The Hartree–Fock weight in cis-nitrous acid, from energy moments

cis-Nitrous acid, HONO, is a chain H–O–N–O′ with dihedral angle τ (0° is cis), with z pointing from O to N and H in the yz plane on the +y side. It has O–H = 0.99 Å, O–N = 1.37 Å, O′–N = 1.18 Å, ∠HON = 106°, ∠O′NO = 114° and τ = 0°. Ĥ is the Coulomb Hamiltonian of 8 electrons (16 more are frozen) in 8 orbitals: 1a″² 9a′² 2a″² 10a′² of Hartree–Fock (RHF) in cc-pVDZ, and the span of their 4 most occupied MP2 natural virtuals. Its rounded integrals define a finite-basis problem, not the continuum one. Energies are in mEh, with totals counted from E(RHF) = −204.660 Eh. The Fock levels are 1a″ −690 (38% on N), 9a′ −604 (51% on O), 2a″ −526 (63% on O), 10a′ −466 (52% on O′), 3a″ 208 (57% on N), 11a′ 658, 12a′ 829 (39% on N) and 4a″ 1173. Percentages are uncertified weights of orbitals on atoms and, below, of vectors in excitations i → a of the RHF determinant (only the largest are listed).

ψ is the lowest of 900 ¹A′ states (in Cs), with energy E₀. Bound w = |⟨Φ|ψ⟩|², for the RHF determinant Φ, from its Lanczos coefficients a_k (diagonal) and b_k, which encode its energy moments, and a sharp floor under the second level. Bounds are rounded outwards. Widths are taken from the printed bounds; other table entries, intermediate steps and diagnostics use unrounded values.

As exceptions, (V/D)², the share of the variance and the share of the slack come from the printed numbers.

The second ¹A′ level (78% 2a″ → 3a″), rounded down, is β = 308. A verified Cholesky factorization of Ĥ − β plus a rank-one term proves that only ψ lies below it (this step needs the whole matrix, and is not timed below). So w is Φ's whole weight below 308. These are the heaviest excitations in ψ, each with the norm V and mean energy D of its part of ĤΦ, and the first-order weight (V/D)² (all uncertified):
excitation | coupling V | energy D | (V/D)² | weight in ψ
1a″² → 3a″² | 128 | 1124 | 0.013 | 0.012
2a″² → 3a″² | 107 | 1078 | 0.0099 | 0.0095
1a″ 2a″ → 3a″² | 94 | 1237 | 0.0058 | 0.0090
2a″ 10a′ → 3a″ 11a′ | 151 | 1297 | 0.014 | 0.0081
10a′² → 11a′² | 102 | 1569 | 0.0042 | 0.0027

Their V² make up 42% of the variance, b₁² = 410.09². With a₁ = 0, Cantelli's inequality gives w ≥ 308²/(308² + 410.09²) ≈ 0.360. Next, a₂ = 2093.68, so the Ritz values are 1046.84 ∓ √(1046.84² + 410.09²) = −77.46 and 2171.14. As E₀ is below the first, averaging (Ĥ − 2171.14)² in Φ gives w ≤ (410.09² + 2171.14²)/2248.60² ≈ 0.966 (Gauss). For the other side, the pivots of the Lanczos matrix minus β start from d₁ = −308, with d₂ = 2093.68 − 308 + 410.09²/308 = 2331.7. Closing the chain with a* = β + b₂²/d₂ = 308 + 900.70²/2331.7 = 655.9 makes β an eigenvalue, with the levels −138.8, 308 and 2580.4 (Gauss–Radau) and the lowest eigenvector (1, −0.3384, 0.3836). No spectrum with these moments has less weight below β (Chebyshev–Markov–Stieltjes), so w ≥ 1/(1 + 0.3384² + 0.3836²) ≈ 0.792.

Repeating this for 10 steps (4 ms to find a_k and b_k), the lowest levels also enclose E₀ (Lehmann, Ritz). The last column uses the uncertified w = 0.94001:
k | a_k | b_k | d_k | a* | E₀ ≥ | E₀ ≤ | w ≥ | w ≤ | width/(1 − w)
1 | 0 | 410 | −308 | −238 | −546.1 | 0 | 0.360 | 1 | 11
2 | 2094 | 901 | 2332 | 656 | −138.8 | −77.4 | 0.792 | 0.966 | 2.9
3 | 2875 | 1512 | 2220 | 1338 | −104.1 | −88.1 | 0.892 | 0.952 | 1.0
4 | 3547 | 1536 | 2209 | 1376 | −96.1 | −91.4 | 0.923 | 0.945 | 0.37
5 | 4065 | 1910 | 2689 | 1664 | −93.8 | −92.3 | 0.9343 | 0.9423 | 0.13
6 | 3870 | 1676 | 2205 | 1582 | −93.14 | −92.67 | 0.9379 | 0.9410 | 0.052
7 | 4295 | 2044 | 2713 | 1847 | −92.94 | −92.76 | 0.9393 | 0.9405 | 0.020
8 | 3957 | 1988 | 2110 | 2182 | −92.875 | −92.807 | 0.93972 | 0.94026 | 0.0090
9 | 4024 | 1791 | 1842 | 2048 | −92.856 | −92.829 | 0.93987 | 0.94012 | 0.0042
10 | 4635 | 2090 | 2587 | 1996 | −92.847 | −92.836 | 0.93995 | 0.94006 | 0.0018

At k = 3, 80% of the slack is in the lower bound, whose spectrum puts 0.074 at 308. The true second level has 0.00047, and the heaviest excited levels have 0.0043 at 511 (72% 1a″ → 3a″), 0.014 at 917 (53% 1a″² → 3a″²) and 0.0043 at 1467 (42% 10a′² → 11a′²), uncertified. Lowering β to 108 or −13 would leave w ≥ 0.770 or 0.376. Knowing E₀ = −92.84 would give Eckart's w ≥ 308/400.84 ≈ 0.768, and Gordon's w ≤ 1/(1 + (92.84/410.09)²) ≈ 0.952, and then [0.916, 0.944] at k = 2, [0.9332, 0.9411] at k = 3 and [0.9381, 0.9405] at k = 4.

Varying O′–N, with new orbitals each time:
O′–N | b₁ | a₂ | b₂ | β | w ≥ (Cantelli) | w at k = 2 | w later | heaviest excitation
1.00 Å | 442 | 2379 | 931 | 353 | 0.389 | [0.826, 0.969] | [0.9477, 0.9520] at k = 5 | 1.3% 1a″² → 3a″²
1.18 Å | 410 | 2094 | 901 | 308 | 0.360 | [0.792, 0.966] | [0.9379, 0.9410] at k = 6 | 1.2% 1a″² → 3a″²
1.40 Å | 456 | 1972 | 887 | 220 | 0.188 | [0.676, 0.954] | [0.9062, 0.9088] at k = 8 | 2.7% 2a″² → 3a″²
1.60 Å | 462 | 2090 | 1014 | 91 | 0.037 | [0.403, 0.958] | [0.8239, 0.8262] at k = 11 | 4.4% 2a″ → 3a″
1.90 Å | 407 | 2326 | 992 | 85 | 0.041 | [0.433, 0.972] | [0.8786, 0.8836] at k = 11 | 2.5% 2a″ 10a′ → 3a″ 11a′

So w is lower at 1.60 Å than at any other value shown.